Positive kernels for the spin-1 chain with XX couplings 1/r³, short-range Ising bonds and single-ion anisotropy

Each site n ∈ ℤ has a spin Sₙ of length 1 (ħ = 1), and

H = Σₙ Σᵣ J(r) (SˣₙSˣₙ₊ᵣ + SʸₙSʸₙ₊ᵣ) + Σₙ [−0.5 SᶻₙSᶻₙ₊₁ + (Sᶻₙ)²],

with J(r) = 1/r³ for every r ≥ 1. Bound the ground-state energy per site, e, with no cut-off on the range.

Bounds are rounded outwards (lower ones down, upper ones up), and each term of a lower bound is rounded down. Gaps and percentages come from the printed numbers.

For a block of ℓ adjacent spins with total spin T, let Q(ℓ) = (Tˣ)² + (Tʸ)² ≥ 0. Summed over positions, it holds each pair at distance r < ℓ with weight 2(ℓ − r), and each [(Sˣₙ)² + (Sʸₙ)²] with weight ℓ. Since J = 1, 1/8, 1/27, 1/64, 1/125, 1/216, … is convex, the numbers a(ℓ) = [J(ℓ − 1) − 2J(ℓ) + J(ℓ + 1)]/2 are positive: a(4) ≈ 0.00689, a(5) ≈ 0.00213, a(6) ≈ 0.000828, a(7) ≈ 0.000376, …. Per site, the sum of a(ℓ)Q(ℓ) over ℓ ≥ 4 is ½G(0) [(Sˣₙ)² + (Sʸₙ)²] + Σᵣ G(r) [SˣₙSˣₙ₊ᵣ + SʸₙSʸₙ₊ᵣ], where G equals J for r ≥ 3 and continues inwards along a straight line, G(2) = 101/1728, G(1) = 23/288 and G(0) = 175/1728. G is called a positive kernel because this operator is nonnegative.

Taking that operator out of H leaves J − G = 265/288 at r = 1 and 115/1728 at r = 2, the short-range terms, and the self-energy −(175/3456) [(Sˣₙ)² + (Sʸₙ)²]. This is the sum of the translates of

K = (265/576) (Sˣ₁Sˣ₂ + Sʸ₁Sʸ₂ + Sˣ₂Sˣ₃ + Sʸ₂Sʸ₃) + (115/1728) (Sˣ₁Sˣ₃ + Sʸ₁Sʸ₃) − (1/4) (Sᶻ₁Sᶻ₂ + Sᶻ₂Sᶻ₃) + (1/3) [(Sᶻ₁)² + (Sᶻ₂)² + (Sᶻ₃)²] − (175/10368) [(Sˣ₁)² + (Sʸ₁)² + (Sˣ₂)² + (Sʸ₂)² + (Sˣ₃)² + (Sʸ₃)²],

and so at least K's lowest level per site. The sectors of K begin at −0.69932 for total Sᶻ = 0 (7 states), −0.536 for ±1 (6), −0.150 for ±2 (3) and 1553/3456 ≈ 0.449 for ±3 (1). So e ≥ −0.6994.

A matrix-product state of bond dimension 24, with blocks of over 49 spins bounded piecewise by Cauchy–Schwarz, gives e ≤ −0.564. It has ⟨Q(4)⟩ = 2.75, ⟨Q(5)⟩ = 3.80, ⟨Q(6)⟩ = 3.96, ⟨Q(7)⟩ = 4.91 and ⟨Q(12)⟩ = 7.50. Its Σ a(ℓ)⟨Q(ℓ)⟩ over 4 ≤ ℓ ≤ 49 is 0.035, which is 26% of the gap from −0.564 down to −0.6994.

Using only blocks with ℓ ≥ 6 gives G(0), …, G(4) ≈ 0.0249, 0.0215, 0.0181, 0.0147, 0.01137, so J − G ≈ 0.9785, 0.1069, 0.0223, 0.0043. Sharing each remaining term unevenly among its copies on five spins gives

K = 0.22 (Sˣ₁Sˣ₂ + Sʸ₁Sʸ₂) + 0.35 (Sˣ₂Sˣ₃ + Sʸ₂Sʸ₃) + 0.2885 (Sˣ₃Sˣ₄ + Sʸ₃Sʸ₄) + 0.12 (Sˣ₄Sˣ₅ + Sʸ₄Sʸ₅) + 0.06 (Sˣ₁Sˣ₃ + Sʸ₁Sʸ₃) − 0.0031 (Sˣ₂Sˣ₄ + Sʸ₂Sʸ₄) + 0.05 (Sˣ₃Sˣ₅ + Sʸ₃Sʸ₅) + 0.01 (Sˣ₁Sˣ₄ + Sʸ₁Sʸ₄) + 0.0123 (Sˣ₂Sˣ₅ + Sʸ₂Sʸ₅) + 0.0043 (Sˣ₁Sˣ₅ + Sʸ₁Sʸ₅) − 0.09 Sᶻ₁Sᶻ₂ − 0.19 Sᶻ₂Sᶻ₃ − 0.17 Sᶻ₃Sᶻ₄ − 0.05 Sᶻ₄Sᶻ₅ + 0.12 (Sᶻ₁)² + 0.31 (Sᶻ₂)² + 0.24 (Sᶻ₃)² + 0.25 (Sᶻ₄)² + 0.08 (Sᶻ₅)² + 0.08 [(Sˣ₁)² + (Sʸ₁)²] − 0.11 [(Sˣ₂)² + (Sʸ₂)²] − 0.0424 [(Sˣ₃)² + (Sʸ₃)²] − 0.05 [(Sˣ₄)² + (Sʸ₄)²] + 0.11 [(Sˣ₅)² + (Sʸ₅)²].

The lowest sectors of K begin at −0.59676 for total Sᶻ = 0, −0.59677 for ±1, −0.535 for ±2 and −0.364 for ±3. So e ≥ −0.5968 − 0.0003 (rounding of the couplings) = −0.5971.

Below, couplings that fit in a cluster are bounded by minimizing over density matrices with equal left and right marginals. The longer ones are each set to their least value, about −1.414 J(r), or absorbed in a kernel that equals J at those distances. It is the straight line, or an optimized one that may hold any squares of weighted sums of 25 adjacent spins. A gap is the distance to −0.564 as a fraction of that bound's depth below the infinite-temperature energy of 2/3.

spins | ΣJ beyond the cluster | bond by bond | gap | straight line | gap | optimized | gap | its time
3 | 0.077 | −0.710 | 12% | −0.665 | 8.2% | −0.651 | 7.1% | 0.1 s
4 | 0.040 | −0.674 | 8.9% | −0.622 | 4.7% | −0.616 | 4.2% | 0.2 s
5 | 0.024 | −0.618 | 4.4% | −0.597 | 2.7% | −0.593 | 2.4% | 0.5 s

Altogether −0.593 ≤ e ≤ −0.564. The lower bound comes from the table's optimized entry for five spins, by a separate certificate that is not printed. On five spins the optimized kernel leaves a gap of 0.029, 1.9 times smaller than the 0.054 from bounding far bonds one by one. The kernels there, and the uncertified means of SˣₙSˣₙ₊ᵣ + SʸₙSʸₙ₊ᵣ, are:

r | J | straight-line G | optimized G | mean with the optimized G | in the trial state
0 | – | 0.0249 | 0.0144 | – | –
1 | 1.0 | 0.0215 | 0.0086 | −1.016 | −0.973
2 | 0.13 | 0.0181 | 0.0060 | 0.857 | 0.733
3 | 0.037 | 0.0147 | 0.0051 | −0.857 | −0.610
4 | 0.016 | 0.0114 | 0.0056 | 1.016 | 0.520